Rydberg blockade on a 12-site patch of the square lattice, at detuning Δ = 3

12 atoms sit on a square grid of spacing 1:
  1  2
  3  4
  5  6
  7  8
  9 10
 11 12
A radius of 1.2 blockades 16 pairs: 1–2, 1–3, 2–4, 3–4, 3–5, 4–6, 5–6, 5–7, 6–8, 7–8, 7–9, 8–10, 9–10, 9–11, 10–12, 11–12. No such pair may be doubly excited. In units of half the Rabi frequency, H = −Σ σˣᵢ − Δk on the allowed configurations, where k counts excited atoms and Δ = 3. Bound the lowest energy E₀.

Bounds, including those on Hψ/ψ, ⟨k⟩ and the cliques' levels, are rounded outwards (lower ones down, upper ones up). Widths come from the printed bounds.

Keeping the blockade only inside the cliques {1,2}, {3,4}, {5,7}, {6,8}, {9,11}, {10,12} enlarges the space, which can only lower the energy. Each clique is then a superatom whose drive grows as √size, with lowest level −(3 + √(9 + 4×2))/2 > −3.562, so E₀ ≥ −6×3.562 = −21.372.

Off-diagonal elements are ≤ 0, so E₀ ≥ min Hψ/ψ for any ψ > 0 (Barta). The N(k) configurations with k excitations leave at most F(k) atoms free to be excited. Take ψ = 1.78ᵏ. Then Hψ/ψ (last column) is lowest for an excited set that leaves the most free:
k | N | such a set | its free atoms | F | −k/1.78 − 3k − 1.78F ≥
0 | 1 | {} | {1…12} | 12 | −21.36
1 | 12 | {1} | {4…12} | 9 | −19.59
2 | 50 | {1,4} | {5,7…12} | 7 | −19.59
3 | 88 | {1,4,5} | {8…12} | 5 | −19.59
4 | 66 | {1,4,5,8} | {9,11,12} | 3 | −19.59
5 | 20 | {1,4,5,8,9} | {12} | 1 | −19.59
6 | 2 | {1,4,5,8,9,12} | {} | 0 | −21.38
So this ψ gives E₀ ≥ −21.38. From above, ψ = 4.6ᵏ weights the rows by N×21.16ᵏ, mostly k = 4 (4.8%), k = 5 (30.5%) and k = 6 (64.5%). The unrounded weights give ⟨k⟩ ≥ 5.590, so E₀ ≤ −(3 + 2/4.6)⟨k⟩ ≤ −19.20.

Now let ψ be any function of k. Barta gives E₀ ≥ −20.2 if every ratio r(k) = ψ(k+1)/ψ(k) has F(k)r(k) ≤ 20.2 − 3k − k/r(k−1). Rounding each down:
  r(0) = 20.2/12 → 1.683
  r(1) = (20.2 − 3 − 1/1.683)/9 → 1.845
  r(2) = (20.2 − 6 − 2/1.845)/7 → 1.873
  r(3) = (20.2 − 9 − 3/1.873)/5 → 1.919
  r(4) = (20.2 − 12 − 4/1.919)/3 → 2.038
  r(5) = (20.2 − 15 − 5/2.038)/1 → 2.746
and finally 20.2 − 18 − 6/2.746 ≈ 0.015 ≥ 0. This is a tridiagonal eigenproblem with squared off-diagonals (k+1)F(k) = 12, 18, 21, 20, 15, 6. Rayleigh's upper bound replaces F(k) by its mean (k+1)N(k+1)/N(k), giving 12, 2²×50/12 ≈ 16.7, 3²×88/50 ≈ 15.8, 4²×66/88 ≈ 12.0, 5²×20/66 ≈ 7.58, 6²×2/20 ≈ 3.60.

Barta's and Rayleigh's bounds, each optimized separately, with parameters counted after symmetry and widths relative to the 1.8212 that driving provably gains below −18:
  ψ(k), from the two tridiagonal eigenvalues (6 parameters): [−20.1926, −19.2255], 53%
  a factor per excited atom (3 parameters): [−21.3694, −19.2954], 114%
  × a function of k (8 parameters): [−20.1926, −19.3070], 49%
  × a factor per free atom (11 parameters): [−19.8716, −19.7216], 8.2%
  × pair factors at distance 2 in the blockade graph (15 parameters): [−19.8603, −19.7487], 6.1%
  eigenvector (all 239 configurations): [−19.8213, −19.8212]

Eigenvectors also give E₀ ≥ −18.4577 at Δ = 2.75 and −21.2016 at 3.25. By concavity in Δ, the ground state's ⟨k⟩ lies between 4(19.8212 − 18.4577) = 5.454 and 4(21.2016 − 19.8212) = 5.5216. So a measurement finds one of the 2 maximum independent sets with probability ≥ ⟨k⟩ − 5 ≥ 0.454 (numerically 0.59).